Frustration among twelve commuting Pauli strings on six qubits

Each site has a spin ½ with Pauli matrices X, Y, Z, and a string is a product of these. Using the relations among its commuting terms, find the lowest eigenvalue E₀ of
  (a) H = 2Z₁X₄ − Z₂X₅ + 2Z₃X₆ − 2X₁Z₂Z₃Z₄ − Z₁Z₂X₃Z₆ − 2Z₁Z₂Y₃Y₆ − 3X₁Y₂Y₄Z₅ − 3Y₁Z₂Y₄X₆ − Y₂X₃Z₅Y₆ + 2X₂Y₃Y₅Z₆ + Y₂Y₃Z₅Z₆ − Y₂X₄Y₅X₆
  (b) H = −X₁Z₄ − Z₂Z₅ − Z₃Z₆ − X₁X₂Z₃X₅ + Y₁Z₃Y₄Z₅ − X₁Y₃Z₅Y₆ − Z₂X₃Z₄X₆ + Z₂Y₃Z₄Y₆ + Y₂X₃X₅Y₆ − X₂Y₃Y₅X₆ + Z₂Z₃Z₅Z₆ + Y₂Z₄Y₅Z₆
  (c) H = −2Z₁Z₄ + 2Z₂X₅ + 2Z₃Z₆ − 2Z₁X₂Z₃Y₅ − X₁Z₂X₄Z₆ + X₁Z₃X₄X₅ − 2X₁X₃Y₄Y₆ − Y₁Y₃X₄X₆ − Z₁X₃X₅X₆ − X₁X₄X₅Z₆ − 2Y₂Z₃Z₄Z₅ − 2Z₂Z₃X₅Z₆

(a) Give each string the sign that H favours: g₁ = −Z₁X₄, g₂ = Z₂X₅, g₃ = −Z₃X₆, g₄ = X₁Z₂Z₃Z₄, g₅ = Z₁Z₂X₃Z₆, g₆ = Z₁Z₂Y₃Y₆, g₇ = X₁Y₂Y₄Z₅, g₈ = Y₁Z₂Y₄X₆, g₉ = Y₂X₃Z₅Y₆, g₁₀ = −X₂Y₃Y₅Z₆, g₁₁ = −Y₂Y₃Z₅Z₆, g₁₂ = Y₂X₄Y₅X₆. With the projectors uₖ = (1 − gₖ)/2,
  H = −21 + 4u₁ + 2u₂ + 4u₃ + 4u₄ + 2u₅ + 4u₆ + 6u₇ + 6u₈ + 2u₉ + 4u₁₀ + 2u₁₁ + 2u₁₂.

Where a product is −1, at least one factor is −1. Among the frustrated products are
  g₃g₅g₆ = (−Z₁Z₂Y₃Y₆)(Z₁Z₂Y₃Y₆) = −1, so u₃ + u₅ + u₆ ≥ 1
  g₃g₉g₁₁ = (Y₂Y₃Z₅Z₆)(−Y₂Y₃Z₅Z₆) = −1, so u₃ + u₉ + u₁₁ ≥ 1
  g₁g₆g₁₀g₁₂ = (−Z₂Y₃X₄Y₆)(−X₂Y₃Y₅Z₆)(Y₂X₄Y₅X₆) = (−Y₂X₄Y₅X₆)(Y₂X₄Y₅X₆) = −1, so u₁ + u₆ + u₁₀ + u₁₂ ≥ 1
With weights 2, 2 and 2 they add up to 2u₁ + 4u₃ + 2u₅ + 4u₆ + 2u₉ + 2u₁₀ + 2u₁₁ + 2u₁₂ ≥ 6. No coefficient exceeds H's, so E₀ ≥ −21 + 6 = −15.

The strings g₁, g₂, g₃, g₄, g₅ and g₇ are independent, so some state has g₁ = g₂ = g₃ = g₄ = g₅ = g₇ = 1. In it
  g₆ = −g₃g₅ = −1
  g₈ = g₁g₃g₄ = 1
  g₉ = g₁g₃g₄g₅g₇ = 1
  g₁₀ = g₁g₂g₄g₅g₇ = 1
  g₁₁ = −g₁g₄g₅g₇ = −1
  g₁₂ = g₂g₃g₄g₇ = 1
It pays for g₆ and g₁₁, and has energy −21 + 4 + 2 = −15. The bounds meet, so E₀ = −15.

(b) Let g₁ = X₁Z₄, g₂ = Z₂Z₅, g₃ = Z₃Z₆, g₄ = X₁X₂Z₃X₅, g₅ = −Y₁Z₃Y₄Z₅, g₆ = X₁Y₃Z₅Y₆, g₇ = Z₂X₃Z₄X₆, g₈ = −Z₂Y₃Z₄Y₆, g₉ = −Y₂X₃X₅Y₆, g₁₀ = X₂Y₃Y₅X₆, g₁₁ = −Z₂Z₃Z₅Z₆, g₁₂ = −Y₂Z₄Y₅Z₆. Then
  H = −12 + 2u₁ + 2u₂ + 2u₃ + 2u₄ + 2u₅ + 2u₆ + 2u₇ + 2u₈ + 2u₉ + 2u₁₀ + 2u₁₁ + 2u₁₂.

Among the frustrated products are
  g₂g₃g₁₁ = (Z₂Z₃Z₅Z₆)(−Z₂Z₃Z₅Z₆) = −1, so u₂ + u₃ + u₁₁ ≥ 1
  g₄g₆g₇g₁₂ = (−X₂X₃Y₅Y₆)(Z₂X₃Z₄X₆)(−Y₂Z₄Y₅Z₆) = (Y₂Z₄Y₅Z₆)(−Y₂Z₄Y₅Z₆) = −1, so u₄ + u₆ + u₇ + u₁₂ ≥ 1
With weights 2 and 2 they add up to 2u₂ + 2u₃ + 2u₄ + 2u₆ + 2u₇ + 2u₁₁ + 2u₁₂ ≥ 4, so E₀ ≥ −12 + 4 = −8.

The strings g₁, g₂, g₃, g₄, g₅ and g₆ are independent, so some state has g₁ = g₃ = g₅ = g₆ = 1, g₂ = g₄ = −1. In it
  g₇ = −g₁g₂g₃g₆ = 1
  g₈ = −g₁g₂g₆ = 1
  g₉ = g₂g₄g₆ = 1
  g₁₀ = −g₃g₄g₆ = 1
  g₁₁ = −g₂g₃ = 1
  g₁₂ = g₁g₂g₃g₄ = 1
It pays for g₂ and g₄, and has energy −12 + 2 + 2 = −8. The bounds meet, so E₀ = −8.

(c) Let g₁ = Z₁Z₄, g₂ = −Z₂X₅, g₃ = −Z₃Z₆, g₄ = Z₁X₂Z₃Y₅, g₅ = X₁Z₂X₄Z₆, g₆ = −X₁Z₃X₄X₅, g₇ = X₁X₃Y₄Y₆, g₈ = Y₁Y₃X₄X₆, g₉ = Z₁X₃X₅X₆, g₁₀ = X₁X₄X₅Z₆, g₁₁ = Y₂Z₃Z₄Z₅, g₁₂ = Z₂Z₃X₅Z₆. Then
  H = −19 + 4u₁ + 4u₂ + 4u₃ + 4u₄ + 2u₅ + 2u₆ + 4u₇ + 2u₈ + 2u₉ + 2u₁₀ + 4u₁₁ + 4u₁₂.

Among the frustrated products are
  g₂g₅g₁₀ = (−X₁X₄X₅Z₆)(X₁X₄X₅Z₆) = −1, so u₂ + u₅ + u₁₀ ≥ 1
  g₆g₈g₉ = (−Z₁X₃X₅X₆)(Z₁X₃X₅X₆) = −1, so u₆ + u₈ + u₉ ≥ 1
With weights 2 and 2 they add up to 2u₂ + 2u₅ + 2u₆ + 2u₈ + 2u₉ + 2u₁₀ ≥ 4, so E₀ ≥ −19 + 4 = −15.

The strings g₁, g₂, g₃, g₄, g₅ and g₇ are independent, so some state has g₁ = g₂ = g₃ = g₄ = g₇ = 1, g₅ = −1. In it
  g₆ = −g₂g₃g₅ = 1
  g₈ = −g₁g₃g₇ = −1
  g₉ = −g₁g₂g₅g₇ = 1
  g₁₀ = −g₂g₅ = 1
  g₁₁ = g₁g₂g₄ = 1
  g₁₂ = g₂g₃ = 1
It pays for g₅ and g₈, and has energy −19 + 2 + 2 = −15. The bounds meet, so E₀ = −15.